Sharing out the kinetic energy in H₅⁴⁺ as a piece of the body-centred cubic lattice

Nuclei 1–5, each of charge 1, are fixed at (0,2,1), (1,1,0), (2,0,1), (3,1,0) and (4,2,1), in units of 1.5/√3. An electron in ℝ³, at distances r₁, …, r₅ from them, has H = −½Δ − 1/r₁ − … − 1/r₅ in atomic units. How well do fragments of fewer than 5 nuclei bound its ground energy E from below?

Bounds are rounded outwards (lower ones down, upper ones up). Gaps, and the percentages of them closed, come from the printed bounds.

The point group Cs makes the sites within {1,5} and {2,4} equivalent. The distances are
site | to 1 | to 2 | to 3 | to 4 | to 5
1 | 0 | 1.5 | 2.45 | 2.87 | 3.46
2 | 1.5 | 0 | 1.5 | 1.73 | 2.87
3 | 2.45 | 1.5 | 0 | 1.5 | 2.45

If H is an average of Hamiltonians with charges on fewer sites, E is at least the average of their ground energies, since H's ground state is a trial state for each of these fragments. If each fragment's weight is shared among its images under Cs, it's enough to match the total charges 2 on {1,5}, 2 on {2,4} and 1 on {3}. Single atoms do best with charge 5 each and the weights 2/5, 2/5 and 1/5, which gives E ≥ −12.5. For more sites, a search with linear programs picks weights, and charges in steps of 0.5. Pairs are certified in spheroidal coordinates, larger fragments by Birman–Schwinger.

With nearest-neighbour pairs:
−½Δ − 3/r₁ − 2/r₂ (sites 1.5 apart) ≥ −5.871, weight 2/3
−½Δ − 2/r₂ − 3/r₃ (sites 1.5 apart) ≥ −5.871, weight 1/3
The charges add up: (2/3)(3) = 2 on {1,5}; (2/3)(2) + (1/3)(2) = 2 on {2,4}; (1/3)(3) = 1 on {3}. So E ≥ −(2/3)(5.871) − (1/3)(5.871) ≥ −5.871.

With all pairs:
−½Δ − 2.5/r₁ − 2.5/r₃ (sites 2.45 apart) ≥ −4.214, weight 2/5
−½Δ − 2.5/r₁ − 2.5/r₄ (sites 2.87 apart) ≥ −4.026, weight 2/5
−½Δ − 2.5/r₂ − 2.5/r₄ (sites 1.73 apart) ≥ −4.805, weight 1/5
The charges add up: (2/5)(2.5) + (2/5)(2.5) = 2 on {1,5}; (2/5)(2.5) + (1/5)(5) = 2 on {2,4}; (2/5)(2.5) = 1 on {3}. So E ≥ −(2/5)(4.214) − (2/5)(4.026) − (1/5)(4.805) ≥ −4.257.

With triples:
−½Δ − 1.5/r₁ − 1.5/r₂ − 2/r₄ (sites 1.5, 2.87, 1.73 apart) ≥ −3.584, weight 2/9
−½Δ − 2/r₁ − 1.5/r₂ − 2/r₄ ≥ −3.978, weight 1/9
−½Δ − 2/r₁ − 1.5/r₃ − 1.5/r₄ (sites 2.45, 2.87, 1.5 apart) ≥ −3.255, weight 5/9
−½Δ − 1.5/r₁ − 1.5/r₃ − 1.5/r₅ (sites 2.45, 3.46, 2.45 apart) ≥ −2.471, weight 1/9
The charges add up: (2/9)(1.5) + (1/9)(2) + (5/9)(2) + (1/9)(3) = 2 on {1,5}; (2/9)(3.5) + (1/9)(3.5) + (5/9)(1.5) = 2 on {2,4}; (5/9)(1.5) + (1/9)(1.5) = 1 on {3}. So E ≥ −(2/9)(3.584) − (1/9)(3.978) − (5/9)(3.255) − (1/9)(2.471) ≥ −3.322.

With quadruples:
−½Δ − 1.5/r₁ − 1/r₂ − 1/r₃ − 1.5/r₄ (sites 1.5, 2.45, 2.87, 1.5, 1.73, 1.5 apart) ≥ −3.235, weight 16/27
−½Δ − 1/r₁ − 1/r₂ − 1/r₃ − 1.5/r₅ (sites 1.5, 2.45, 3.46, 1.5, 2.87, 2.45 apart) ≥ −2.458, weight 8/27
−½Δ − 1.5/r₁ − 1.5/r₂ − 1.5/r₃ − 2/r₅ ≥ −4.040, weight 2/27
−½Δ − 1.5/r₁ − 1.5/r₂ − 1.5/r₄ − 1.5/r₅ (sites 1.5, 2.87, 3.46, 1.73, 2.87, 1.5 apart) ≥ −3.769, weight 1/27
The charges add up: (16/27)(1.5) + (8/27)(2.5) + (2/27)(3.5) + (1/27)(3) = 2 on {1,5}; (16/27)(2.5) + (8/27)(1) + (2/27)(1.5) + (1/27)(3) = 2 on {2,4}; (16/27)(1) + (8/27)(1) + (2/27)(1.5) = 1 on {3}. So E ≥ −(16/27)(3.235) − (8/27)(2.458) − (2/27)(4.040) − (1/27)(3.769) ≥ −3.085.

All 5 nuclei together, with 11 Sturmian shells each, give −2.9558 ≤ E ≤ −2.9505 in 2.0 s. Gaps are measured from −2.9505.
fragments | site sets tried | lower | gap/(−E) | previous gap closed | added time
atoms | 3 | −12.5 | 324% | – | –
nearest-neighbour pairs | 2 | −5.871 | 99% | 69% | 0.2 s
all pairs | 6 | −4.257 | 44% | 55% | 0.3 s
triples | 6 | −3.322 | 13% | 72% | 19 s
quadruples | 3 | −3.085 | 4.6% | 64% | 19 s

By weight, the chosen pairs are 2.47 apart, against 2.18 over all 10 pairs. Searching again without one pair and its equivalents takes −4.257 to −4.432 for {1,3}, −4.379 for {1,4} and −4.284 for {2,4}. The pair bound lets each fragment choose its own state, with these uncertified moments:
state | ⟨−½Δ⟩ | ⟨1/r⟩ at 1,5 | ⟨1/r⟩ at 2,4 | ⟨1/r⟩ at 3
{1,3}, charges 2.5, 2.5 | 2.88 | 1.42 | – | 1.42
{1,4}, charges 2.5, 2.5 | 2.99 | 1.40 | 1.40 | –
{2,4}, charges 2.5, 2.5 | 2.73 | – | 1.51 | –
all 5 | 0.83 | 0.516 | 0.922 | 0.906
On average they pay 2.89 of kinetic energy for 7.15 of attraction, where the real state pays 0.83 for 3.8.

The nuclei repel by at least 5.045, so the −4.257 from all pairs, unlike the atoms' bound, puts this geometry above −0.5, the energy of hydrogen and 4 distant bare nuclei.